A particle in a floor plan of ten rectangles

· · · A ·
B C D E ·
F G H I J

The columns are 2, 2, 1, 1 and 2 wide, and the rows, from the top, 1, 2 and 4 high. Bound the lowest eigenvalue λ of the continuum −∇² in the lettered region, with ψ = 0 on its walls. Is the five-point finite-difference eigenvalue a bound here?

Bounds are rounded outwards (lower ones down, upper ones up). Gaps and percentages come from the printed bounds.

Enlarging the region lowers λ, so the enclosing 8×7 box gives λ ≥ π²(1/64 + 1/49) ≥ 0.3556. Rounding it into a disc of the same area 45 also lowers it (Faber–Krahn), so λ ≥ 2.4048²π/45 ≥ 0.4037. Along a wall-to-wall chord of length ℓ, the kinetic energy is at least π²/ℓ² per unit probability. Summed over the axis-parallel chords through a point, 1/ℓ² is 1/64 + 1/49 = 113/3136 in I; 1/64 + 1/36 = 25/576 in F, G and H; 1/49 + 1/36 = 85/1764 in E; 1/36 + 1/36 = 1/18 in B, C and D; 1/64 + 1/16 = 5/64 in J; 1/49 + 1 = 50/49 in A. So λ ≥ 113π²/3136 ≥ 0.3556.

The inscribed 6×6 rectangle BCDEFGHI gives λ ≤ π²/18 ≤ 0.5484. A better trial state mixes the normalized ground states of two rectangles, each extended by zero: u₁ on BCDEFGHI (6×6, level 0.5484) and u₂ on FGHIJ (8×4, level 0.7711). Where they overlap, (∫uᵢuⱼ, ∫∇uᵢ·∇uⱼ) is (0.722, 0.310) for u₁u₂. These are rounded to the safe side, and ψ = 10u₁ + 3u₂ has ∫ψ² ≥ 152.32 and ∫|∇ψ|² ≤ 80.3799, so λ ≤ 0.5278.

Hersch's method gives each shared edge its own number p, and adds p∫ψ² over that edge to the energy on one side and −p∫ψ² on the other, which changes nothing in total. Each rectangle then separates into intervals with these Robin coefficients at their ends (∞ at walls), and λ is at least the lowest rectangle's level. The table gives each interval's two coefficients and its ground state, with rounded constants and coordinates measured within the rectangle, and adds up the exact levels, each rounded down.

rectangle | x ends: ground state | y ends: ground state | level ≥
A | (∞, ∞): sin(πx) | (−3.07, ∞): sinh(3.06(1−y)) | 9.869 − 9.342 = 0.527
B | (∞, −0.35): sin(0.460x) | (−0.31, ∞): sin(0.514(2−y)) | 0.211 + 0.264 = 0.475
C | (0.35, 0.15): cos(0.472x − 0.64) | (−0.32, ∞): sin(0.501(2−y)) | 0.223 + 0.251 = 0.474
D | (−0.15, 0.62): cos(0.570x + 0.26) | (−0.39, ∞): sin(0.397(2−y)) | 0.324 + 0.157 = 0.481
E | (−0.62, ∞): sin(1.03(1−x)) | (−0.8, 3.07): sinh(0.754(2−y) + 0.25) | 1.057 − 0.569 = 0.488
F | (∞, −0.36): sin(0.446x) | (∞, 0.31): sin(0.526y) | 0.198 + 0.276 = 0.474
G | (0.36, 0.09): cos(0.442x − 0.68) | (∞, 0.32): sin(0.529y) | 0.195 + 0.279 = 0.474
H | (−0.09, 0.31): cos(0.423x + 0.21) | (∞, 0.39): sin(0.547y) | 0.178 + 0.299 = 0.477
I | (−0.31, 0.59): sin(0.298(1−x) + 0.47) | (∞, 0.8): sin(0.620y) | 0.088 + 0.384 = 0.472
J | (−0.59, ∞): sinh(0.374(2−x)) | (∞, ∞): sin(πy/4) | −0.140 + 0.616 = 0.476

Hence λ ≥ 0.472, set by I. Subdividing tightens this. Each row below uses the optimal p on its grid for the lower bound, and Rayleigh–Ritz with piecewise biquadratic functions for the upper one. Graded parts grow as 1:3:5:… from both ends.

parts per side | numbers p | functions | lower | upper | gap/upper | time
1 | 12 | 25 | 0.476 | 0.494 | 3.6% | 9 ms
2 equal | 64 | 129 | 0.4796 | 0.4887 | 1.9% | 20 ms
4 equal | 288 | 577 | 0.4831 | 0.4874 | 0.88% | 30 ms
8 equal | 1216 | 2433 | 0.4850 | 0.4870 | 0.41% | 0.1 s
8 graded | 1216 | 2433 | 0.48586 | 0.48679 | 0.19% | 0.1 s
16 graded | 4992 | 9985 | 0.48647 | 0.48674 | 0.055% | 0.7 s

The certificate's 0.472 closes 82% of the gap between Faber–Krahn's 0.4037 and the upper bound 0.48674.

On a box, the five-point Laplacian always underestimates λ. On this region it gives, in floating point:

spacing | inner points | eigenvalue | verdict
1/2 | 151 | 0.48805 | too high
1/3 | 361 | 0.48790 | too high
1/4 | 661 | 0.48767 | too high
1/6 | 1531 | 0.48738 | too high
1/8 | 2761 | 0.48721 | too high
1/12 | 6301 | 0.48703 | too high
1/16 | 11281 | 0.48694 | too high

So it is not a lower bound here.